Is there a gap in a qutrit chain with the moves 01 ↔ 10 and 12 ↔ 22?

Each site of an infinite chain has the states |0⟩, |1⟩, |2⟩, and H = Σhᵢ, where hᵢ acts on 2 consecutive sites as P₁ + P₂ + P₃, with orthogonal projectors on
P₁: 2|01⟩ − |10⟩
P₂: 3|12⟩ − |22⟩
P₃: the span of |02⟩, |21⟩
Bound Δ, the infimum of the positive spectrum over all finite defects and domain walls between zero-energy states.

All bounds are rounded outwards (lower ones down, upper ones up). The percentage width comes from the printed bounds, as does the percentage after “at least”, which is rounded down.

The moves conserve the count N(1) + N(2). Up to period 3, the repeating patterns on which no term acts are 0 and 1.

Upper bounds. H maps a finite defect in such patterns only to other shapes and positions of it, and any positive level among these is at least Δ (z is the Bloch phase per step, tried at ±1). A search of hundreds of defects for low levels gave these examples:
- …000 2012 111…, …000 2102 111… and …000 2022 111… form a closed class, which stays in place. On it 10H = [[37,−4,−3], [−4,42,0], [−3,0,31]]. Here the lowest level is at most 2.955, a root of 50x³ − 550x² + 1989x − 2365.
- …000 2012 000…, …000 2102 000… and …000 2022 000… form a closed class, which stays in place. On it 10H = [[27,−4,−3], [−4,32,0], [−3,0,21]]. Here the lowest level is at most 1.955, a root of 50x³ − 400x² + 1039x − 876.
- …000 1 000… only hops, in steps of 1. On it 5H = 5 − 2z − 2z⁻¹. At z = 1 this is 1/5.

On 3 sites, h₁+h₂ splits the strings on which it acts into connected classes:
001 010 100 (and 1 more with this spectrum): [[4,−2,0], [−2,5,−2], [0,−2,1]]/5, eigenvalues 0, 3/5, 7/5
002 (and 3 more with this spectrum): 1
012 022 102: [[17,−3,−4], [−3,11,0], [−4,0,12]]/10, characteristic polynomial (x − 2)(50x² − 100x + 49), eigenvalues (10 − √2)/10, (10 + √2)/10, 2
021: 2
112 122 212 222: [[9,−3,0,0], [−3,10,0,−3], [0,0,19,−3], [0,−3,−3,2]]/10, characteristic polynomial 1000x⁴ − 4000x³ + 5000x² − 2000x + 81, eigenvalues 0.0455, 0.702, 1.30, 1.95
120 220: [[9,−3], [−3,1]]/10, eigenvalues 0, 1
121 221: [[19,−3], [−3,11]]/10, eigenvalues 1, 2
201 210: [[4,−2], [−2,6]]/5, characteristic polynomial 5x² − 10x + 4, eigenvalues (5 − √5)/5, (5 + √5)/5

A short certificate, checked exactly, is M = 0.1{h₁,h₂} + 0.9{h₂,h₃} + {h₁,h₃} + ΣᵢΣ_P aᵢ(P) Pᵢ ≥ 0, where h = ΣP:
projector | a₁, a₂, a₃ | 1 − Σa
P₁ | 0.1, 0.4, 0.419 | 0.081
P₂ | 0.01, 0.2, 0.709 | 0.081
P₃ | 0.175, 0.743, 0.001 | 0.081
The anticommutators have total weight 1 at each distance up to 2, as in H², and farther terms commute and have products ≥ 0. So the translates of M add up to at most H² − 0.081H, and Δ ≥ 0.081.

Lower bounds. Let εₘ be the least nonzero level of m consecutive terms with open ends. Terms more than 1 apart commute, so their products are ≥ 0, and ‖h‖ ≤ 1. Squaring the block and adding its translates, as Knabe did, then gives Δ ≥ (mεₘ − 1)/(m − 1), which no length below makes positive. More flexibly, a semidefinite program makes Σᵢⱼhᵢhⱼ/(m − |i − j|) − γΣhᵢ/m + Y⊗1 − 1⊗Y ≥ 0 on the block, where Y acts on the excited states of m − 1 terms, within each class of strings that they connect. Over all translates Y cancels and only distant products are missing, so H² ≥ γH and Δ ≥ γ.
m | largest matrix | εₘ ≥ | in the class of | unknowns in Y | γ | seconds
2 | 4 | 0.0454 | 112 | 4 | fails (≈ −0.11) | 0.01
3 | 8 | 0.0454 | 1120 | 34 | 0.199999 | 0.07
4 | 16 | 0.0454 | 11200 | – | not run | 0.03
5 | 32 | 0.0454 | 112000 | – | not run | 0.07
6 | 64 | 0.0454 | 1120000 | – | not run | 0.2
7 | 128 | 0.0454 | 11200000 | – | not run | 0.5

What mattered at m = 3. Each version of that inequality is limited by a worst block state (uncertified), whose products at distance 0, 1, … add up to about the best γ, in units of its energy. With Y = 0 it has 50, 50, ≈0% of its energy on successive terms, whereas Y forces equal shares.
version | % of its energy in the leading parts of h | products by distance | γ
Y = 0 | P₂: 51, P₃: 49 | 1.000, −1.432, ≈0 | none
no products beyond distance 1 | P₂: 50, P₃: 50 | 1.000, −0.884 | 0.116
full | P₁: 100 | 1.000, −0.800, ≈0 | 0.199999

So 0.199999 ≤ Δ ≤ 1/5, a width of under 0.001% of the upper bound. The level ε₇ ≤ 0.0455, with 50, 50, ≈0, ≈0, ≈0, ≈0, ≈0% of its energy on successive terms, lies at least 77% below Δ: the ends put it inside the bulk gap.